Weighted clusters for the spin-1/2 ring-exchange model on the J₁–J₂ kagome lattice, J = (1, 0.8), K = 0.1

Spins 1/2 sit on the infinite J₁–J₂ kagome lattice. Its 2D cell has three sites (A1 to A3), and A2(1,−1) is A2 shifted by (1,−1) cells. Each cell's twelve bonds form two symmetry classes:
class 1, J₁ = 1: A1–A2, A1–A2(1,−1), A1–A3, A1–A3(0,−1), A2–A3, A2–A3(−1,0) (first neighbours, making a connected net)
class 2, J₂ = 0.8: A1–A2(1,0), A1–A2(0,−1), A1–A3(−1,0), A1–A3(1,−1), A2–A3(0,−1), A2–A3(−1,1) (second neighbours, making separate nets)
H = Σ J Sᵢ·Sⱼ + K Σ R counts each bond once, with K = 0.1 and ħ = 1. Each cell has a term R on the rings A1–A2(0,−1)–A3(−1,0)–A2, A1–A2(1,−1)–A1(1,0)–A3, A1–A2(1,−1)–A3(1,−1)–A2(1,0), A1–A2(1,0)–A1(1,0)–A3(1,−1), A1–A3(−1,0)–A2(0,−1)–A3(0,−1) and A1–A3–A2(1,0)–A3(1,−1). It is the cyclic permutation of the four spins plus its inverse. Bound the ground-state energy per site, e.

Bounds are rounded outwards (lower ones down, upper ones up). Unless stated otherwise, gaps and percentages come from the printed numbers.

Let c₁, c₂ be the means of ⟨S·S⟩ over each class and r that of ⟨R⟩ over the rings. Then e = 2c₁ + 1.6 c₂ + 0.2 r. One bond has S·S = −3/4, 1/4 at total spin 0, 1, with levels −0.75, 0.25 in class 1; −0.6, 0.2 in class 2. R lies between −2 and 2. Term by term, e ≥ −2 × 0.75 − 2 × 0.6 − 2 × 0.2 = −3.1000.

Any state bounds e from above. These repeat a unit along the given cell vectors, perhaps with commuting or disjoint gates on top, so that interval arithmetic can evaluate them on the infinite lattice.
optimized unit | repeated by | e ≤
three unentangled spins | (1,0) (0,1) | −0.425 + 10⁻⁶
one 15-site cluster | (2,−3) (1,1) | −0.5344
one 15-site cluster joined by three 4-site gates | (2,−3) (1,1) | −0.5551

For Anderson's cluster bound, spread one cell's total couplings, 6 for c₁, 4.8 for c₂ and 0.6 for r, over the matching terms in a cluster, to make an operator W. Averaged over its symmetry copies, ⟨W⟩ = 3e in the ground state, so e ≥ λ/3 for its lowest eigenvalue λ. The weights can be tuned, and other terms added with weights that cancel over equivalent places, since neither changes that average. These are six of 50 clusters tried with tuned weights, each the best trade-off of bound and simplicity in its size range, except II, picked as a weaker contrast:
I, a triangle with three of its 13 neighbours: A1, A3, A2(1,0), A3(1,−1), A2, A1(0,1)
II, a class-2 triangle with three of its 15 neighbours: A1, A2(1,0), A3(1,−1), A3, A1(1,0), A2(1,−1)
III, a triangle with five of its 13 neighbours: A1, A3, A2(1,0), A3(1,−1), A2, A1(0,1), A2(0,1), A1(−1,1)
IV, A1 with its eight neighbours and two further sites: A1, A2, A3, A3(0,−1), A2(1,−1), A1(1,0), A1(−1,0), A2(1,0), A2(0,−1), A3(−1,0), A3(1,−1)
V, a class-1 triangle with ten of its twelve neighbours: A1, A2, A3, A1(0,1), A3(0,−1), A2(1,0), A2(1,−1), A1(1,0), A3(1,−1), A3(−1,0), A1(−1,1), A2(0,1), A2(0,−1)
VI, a class-1 triangle with ten of its twelve neighbours and one further site: A1, A2, A3, A1(0,1), A3(0,−1), A2(1,0), A2(1,−1), A1(1,0), A3(1,−1), A2(2,−1), A3(−1,0), A1(−1,1), A2(0,1), A2(0,−1)

The table has certified lower bounds on e, with the number of free weights in brackets. The gap is from a row's best bound to the best trial state's energy, relative to 0.6051, that state's depth below the infinite-temperature energy 0.05.
cluster | sites | bonds by class | equal weights | tuned weights | added pair terms | added four-site terms | gap | seconds
I | 6 | 6+4 | −1.1290 | −0.9406 (4) | none free | −0.9405 (7) | 64% | <0.1
II | 6 | 6+6 | −1.0334 | none free | none free | none free | 79% | <0.1
III | 8 | 8+7 | −0.9809 | −0.8122 (8) | −0.8050 (11) | −0.7855 (32) | 38% | 0.3
IV | 11 | 14+12 | −0.8454 | −0.7336 (9) | −0.7300 (12) | −0.6989 (59) | 24% | 3
V | 13 | 17+14 | −0.8996 | −0.7114 (19) | −0.7070 (37) | not run | 25% | 4
VI | 14 | 19+14 | −0.8924 | −0.7114 (20) | −0.7063 (41) | not run | 25% | 9
On IV, tuned weights close 39% of the gap from −0.8454, added pair terms 1.2% and added four-site terms 11%.

Number the sites of IV from 1 to 11. Each row's terms share its weight evenly.
for | terms | equal weight | mean in a ground state of that W | tuned weight
c₁ | 1–2, 1–3, 1–4, 1–5 | 12/7 | −0.163 | 4.35
c₁ | 2–3, 4–5 | 6/7 | −0.105 | 0.71
c₁ | 2–10, 3–8, 4–9, 5–11 | 12/7 | −0.327 | 0.8
c₁ | 6–8, 6–11, 7–9, 7–10 | 12/7 | −0.211 | 0.14
c₂ | 1–8, 1–9, 1–10, 1–11 | 1.6 | −0.001 | 3.63
c₂ | 2–4, 3–5 | 0.8 | −0.267 | 0.37
c₂ | 2–7, 3–6, 4–7, 5–6 | 1.6 | 0.022 | 0.28
c₂ | 8–11, 9–10 | 0.8 | −0.286 | 0.52
r | 1–5–6–3, 7–2–1–4 | 0.1 | −1.158 | 0.11
r | 1–3–8–11, 1–5–11–8, 1–9–10–2, 1–10–9–4 | 0.2 | −1.346 | 0.39
r | 1–8–6–11, 7–9–1–10 | 0.1 | −1.322 | 0.16
r | 6–3–5–11, 6–5–3–8, 7–9–4–2, 7–10–2–4 | 0.2 | −1.598 | −0.06
Equal weights let c₂ be −0.286 on 8–11 but 0.022 on the equivalent 2–7. Tuning gives these two terms the weights 0.26 and 0.070, and both means become −0.120 in a mixture of the tuned W's lowest states. For total Sᶻ = 1/2, 3/2, 5/2, 7/2, 9/2, W's lowest levels are −2.2007, −2.2006, −2.1991, −2.1783, −2.0850, and no other sector goes below the least of them. With these rounded weights, interval Cholesky factorization proves W ≥ −2.2007, so e ≥ −0.7336.

That optimum still tells apart operators that the lattice makes equivalent. Added terms equalize the sets (a) and (b) in turn, each the best of up to four tried, using two of the three further free weights.
set | added terms | mean just before its turn | weight
(a) | S·S on 1–6, 1–7 | 0.063 | 0.265
(a) | S·S on 2–9, 3–11, 4–10, 5–8 | −0.001 | −0.265
(b) | S·S on 2–5, 3–4 | 0.080 | 0.085
(b) | S·S on 2–8, 3–10, 4–11, 5–9 | 0.060 | −0.085
The twelve earlier weights are now 4.268, 0.699, 0.761, 0.272, 3.452, 0.464, 0.459, 0.425, 0.097, 0.38, 0.186, −0.063. With this rounding, W ≥ −2.1906, so e ≥ −0.7302, a gain of 0.0034. With unrounded weights, the two steps bring 92% and 8% of the gain. The table's −0.7300 comes from a separate certificate, with all twelve free weights tuned to seven decimals.

The best lower bound is the table's entry for IV with added four-site terms, whose certificate isn't printed. So −0.6989 ≤ e ≤ −0.5551, which is 0.1301 to 0.2739 below the unentangled state's −0.425. Diagonalizing 18 sites with periods (2,−2) (1,2) gives an uncertified −0.6320.
uncertified mean | optimum of cluster IV | best trial state | difference × coefficient in e
c₁ | −0.1646 | −0.1747 | −0.0202
c₂ | −0.1303 | −0.1278 | 0.0040
r | −0.8049 | −0.0058 | 0.1598
The last column adds up to 0.1436, which differs from cluster IV's gap of 0.1438 owing to rounding.

Retuning cluster V, without added terms, at other values of K gives these bounds, beside its uncertified means:
K | e ≥ | c₁ | c₂ | r
−0.5 | −1.3260 | −0.11 | −0.09 | 0.96
−0.3 | −0.9970 | −0.17 | −0.15 | 0.70
−0.1 | −0.7607 | −0.19 | −0.18 | 0.49
0.3 | −1.1393 | −0.12 | −0.13 | −1.15
0.5 | −1.6107 | −0.10 | −0.14 | −1.20
0.9 | −2.5785 | −0.08 | −0.15 | −1.22
Used as a trial state at another K, the original ground state has energy e + (2r)(K − 0.1), which can't be below that row's bound. Since e ≤ −0.5551, K = 0.9 gives r ≥ (−2.5785 + 0.5551)/1.6 ≥ −1.265 and K = −0.1 gives r ≤ (−0.7607 + 0.5551)/(−0.4) ≤ 0.514.